The spinless Salpeter equation for two quarks of mass 1.6 GeV in the logarithmic potential

In the continuum in three dimensions (ħ = c = 1, r in GeV⁻¹), H = 2√(p² + 2.56) + V(r), with V = 0.75 ln r. Bound the lowest level E for ℓ = 0, 1 and 2. Gaps are relative to the kinetic energy, without the rest mass.

Bounds are rounded outwards (lower ones down, upper ones up). Gaps and other percentages come from the printed numbers.

Two local substitutes for the root give lower bounds. One is Herbst's inequality, which in the sector ℓ is |p| ≥ C/r with C = 2Γ(ℓ/2 + 1)²/Γ(ℓ/2 + ½)². It's applied after √(p² + 2.56) ≥ s|p| + 1.6√(1 − s²) for any s in [0, 1]. The other uses that the square root is operator monotone: for any φ(r), 2.56 + p² ≥ M = 2.56 + φ′ + (2ℓ + 2)φ/r − φ², so H ≥ V + 2√M if M ≥ 0. From above, the root lies below each tangent (2.56 + p² + μ²)/(2μ), which gives a Schrödinger operator, and Ritz's method can take it exactly in momentum space. All bounds are proved in interval arithmetic. Brackets show the gap to the best bound on the other side.

For ℓ = 0, where the kinetic energy is about 0.414 (uncertified):
- With C = 2/π and s = 0.46, V + 0.92C/r ≥ 0.5645, with its minimum at r ≈ 0.78, and the mass adds about 2.8413, so E ≥ 3.405 (113%).
- φ = 0.8 gives M = 1.6/r + 1.92 and E ≥ 3.744 (31%), tightest at r ≈ 1.2.
- φ = 0.14 + 1.1r/(1 + r) gives M = 0.28/r + 2.5404 + 3.3/(1 + r) − 0.308r/(1 + r) − 1.1r/(1 + r)² − 1.21r²/(1 + r)² and E ≥ 3.860 (2.9%), tightest at r ≈ 1.7.
- The best φ solves a Klein–Gordon problem: a validated node count shows 2.56 + p² ≥ max(3.8691 − V, 0)²/4, so E ≥ 3.8691 (0.73%).
- The nonrelativistic tangent μ = 1.6 adds 3.2 to the level of p²/1.6 + V, at most 0.71488, so E ≤ 3.9149 (11%).
- The tangent μ = 1.8 adds about 3.22222 to the level of p²/1.8 + V, at most 0.67071, so E ≤ 3.8930 (5.8%).
- The radial function e^(−0.89r) has ⟨V⟩ ≈ 0.25963 and ⟨p²⟩ = 0.7921, so Jensen's inequality would put its kinetic term below 3.66175. Its momentum density, ∝ p²/(p² + 0.7921)⁴, gives about 3.62110, so E ≤ 3.8808 (2.8%).
- Polynomials of 4, 6 and 8 terms times e^(−2r) give E ≤ 3.873419, 3.872120 and 3.872114 (1.2 s).
So 3.8691 ≤ E ≤ 3.872114, a gap of 0.73%. The last Ritz step gained 0.20% of that.

For ℓ = 1, where the kinetic energy is about 0.407 (uncertified):
- With C = π/2 and s = 0.46, V + 0.92C/r ≥ 1.2419, with its minimum at r ≈ 1.9, and the mass adds about 2.8413, so E ≥ 4.083 (60%).
- φ = 0.8 gives M = 3.2/r + 1.92 and E ≥ 4.263 (16%), tightest at r ≈ 2.4.
- φ = 1.28 − 2.217/(2 + r) gives M = 5.12/r + 0.9216 − 8.868/(r(2 + r)) + 5.67552/(2 + r) − 2.698089/(2 + r)² and E ≥ 4.3249 (0.86%), tightest at r ≈ 0.84 and 3.0.
- The best φ gives E ≥ 4.32752 (0.22%).
- The nonrelativistic tangent μ = 1.6 adds 3.2 to the level of p²/1.6 + V, at most 1.162486, so E ≤ 4.36249 (8.6%).
- The tangent μ = 1.8 adds about 3.222222 to the level of p²/1.8 + V, at most 1.118317, so E ≤ 4.34054 (3.2%).
- The radial function r e^(−0.86r) has ⟨V⟩ ≈ 0.722845 and ⟨p²⟩ = 0.7396, so Jensen's inequality would put its kinetic term below 3.632961. Its momentum density, ∝ p⁴/(p² + 0.7396)⁶, gives about 3.612017, so E ≤ 4.33487 (1.8%).
- Polynomials of 4, 6 and 8 terms times r e^(−1.5r) give E ≤ 4.3284499, 4.3284203 and 4.3284203 (1.3 s).
So 4.32752 ≤ E ≤ 4.3284203, a gap of 0.22%. The last Ritz step gained under 0.1% of that.

For ℓ = 2, where the kinetic energy is about 0.404 (uncertified):
- With C = 8/π and s = 0.46, V + 0.92C/r ≥ 1.6042, with its minimum at r ≈ 3.1, and the mass adds about 2.8413, so E ≥ 4.445 (41%).
- φ = 0.8 gives M = 4.8/r + 1.92 and E ≥ 4.568 (11%), tightest at r ≈ 3.5.
- φ = 13/9 − 5.6/(5 + r) gives M = 26/(3r) + 959/2025 − 33.6/(r(5 + r)) + 728/(45(5 + r)) − 25.76/(5 + r)² and E ≥ 4.6092 (0.48%), tightest at r ≈ 3.0.
- The best φ gives E ≥ 4.61072 (0.11%).
- The nonrelativistic tangent μ = 1.6 adds 3.2 to the level of p²/1.6 + V, at most 1.441611, so E ≤ 4.64162 (7.6%).
- The tangent μ = 1.8 adds about 3.222222 to the level of p²/1.8 + V, at most 1.397443, so E ≤ 4.61967 (2.2%).
- The radial function r² e^(−0.85r) has ⟨V⟩ ≈ 1.006617 and ⟨p²⟩ = 0.7225, so Jensen's inequality would put its kinetic term below 3.623535. Its momentum density, ∝ p⁶/(p² + 0.7225)⁸, gives about 3.609568, so E ≤ 4.61619 (1.4%).
- Polynomials of 4, 6 and 8 terms times r² e^(−1.5r) give E ≤ 4.6115259, 4.6111467 and 4.6111466 (1.5 s).
So 4.61072 ≤ E ≤ 4.6111466, a gap of 0.11%. The last Ritz step gained under 0.1% of that.

The step from ℓ = 0 to ℓ = 1 is therefore between 0.4554 and 0.4594 GeV.